Rydberg blockade on a triangulated polyhedron with 14 vertices, at detuning Δ = 2

Among 14 atoms, the blockaded pairs are the path 1–2–…–14, 1–4, 1–5, 1–6, 2–4, 2–6, 2–7, 3–7, 3–8, 3–10, 4–10, 4–11, 5–11, 5–14, 6–13, 6–14, 7–13, 8–10, 8–13, 9–12, 9–13, 10–12, 11–14, 12–14. No such pair may be doubly excited. In units of half the Rabi frequency, H = −Σ σˣᵢ − Δk on the allowed configurations, where k counts excited atoms and Δ = 2. Bound the lowest energy E₀.

Bounds, including those on Hψ/ψ, ⟨k⟩ and the cliques' levels, are rounded outwards (lower ones down, upper ones up). Widths come from the printed bounds.

Keeping the blockade only inside the cliques {1,5,6}, {2,7}, {3,4,10}, {8,9,13}, {11,12,14} enlarges the space, which can only lower the energy. Each clique is then a superatom whose drive grows as √size, with lowest level −(2 + √(4 + 4×3))/2 = −3 and −(2 + √(4 + 4×2))/2 > −2.733, so E₀ ≥ −4×3 − 2.733 = −14.733.

Off-diagonal elements are ≤ 0, so E₀ ≥ min Hψ/ψ for any ψ > 0 (Barta). The N(k) configurations with k excitations leave at most F(k) atoms free to be excited. Take ψ = 0.89ᵏ. Then Hψ/ψ (last column) is lowest for an excited set that leaves the most free:
k | N | such a set | its free atoms | F | −k/0.89 − 2k − 0.89F ≥
0 | 1 | {} | {1…14} | 14 | −12.46
1 | 14 | {1} | {3,7…14} | 9 | −11.14
2 | 55 | {1,3} | {9,11,12,13,14} | 5 | −10.7
3 | 60 | {1,3,9} | {11,14} | 2 | −11.16
4 | 11 | {1,3,9,11} | {} | 0 | −12.5
So this ψ gives E₀ ≥ −12.50. From above, ψ = 1.1ᵏ weights the rows by N×1.21ᵏ ≈ 1, 16.9, 80.5, 106, 23.6. The unrounded weights give ⟨k⟩ ≥ 2.589, so E₀ ≤ −(2 + 2/1.1)⟨k⟩ ≤ −9.88.

Now let ψ be any function of k. Barta gives E₀ ≥ −11.34 if every ratio r(k) = ψ(k+1)/ψ(k) has F(k)r(k) ≤ 11.34 − 2k − k/r(k−1). Rounding each down:
  r(0) = 11.34/14 → 0.81
  r(1) = (11.34 − 2 − 1/0.81)/9 → 0.9
  r(2) = (11.34 − 4 − 2/0.9)/5 → 1.023
  r(3) = (11.34 − 6 − 3/1.023)/2 → 1.203
and finally 11.34 − 8 − 4/1.203 ≈ 0.015 ≥ 0. This is a tridiagonal eigenproblem with squared off-diagonals (k+1)F(k) = 14, 18, 15, 8. Rayleigh's upper bound replaces F(k) by its mean (k+1)N(k+1)/N(k), giving 14, 2²×55/14 ≈ 15.7, 3²×60/55 ≈ 9.82, 4²×11/60 ≈ 2.93.

Barta's and Rayleigh's bounds, each optimized separately, with parameters counted after symmetry and widths relative to the 2.5766 that driving provably gains below −8:
  ψ(k), from the two tridiagonal eigenvalues (4 parameters): [−11.3341, −10.0655], 49%
  a factor per excited atom (4 parameters): [−12.4853, −10.5196], 76%
  × a function of k (7 parameters): [−11.2906, −10.5291], 30%
  × a factor per free atom (11 parameters): [−10.7901, −10.5677], 8.6%
  × second-neighbour pair factors (17 parameters): [−10.6722, −10.5729], 3.9%
  eigenvector (all 141 configurations): [−10.5767, −10.5766]

Eigenvectors also give E₀ ≥ −9.8271 at Δ = 1.75 and −11.3653 at 2.25. By concavity in Δ, the ground state's ⟨k⟩ lies between 4(10.5766 − 9.8271) = 2.998 and 4(11.3653 − 10.5766) = 3.1548.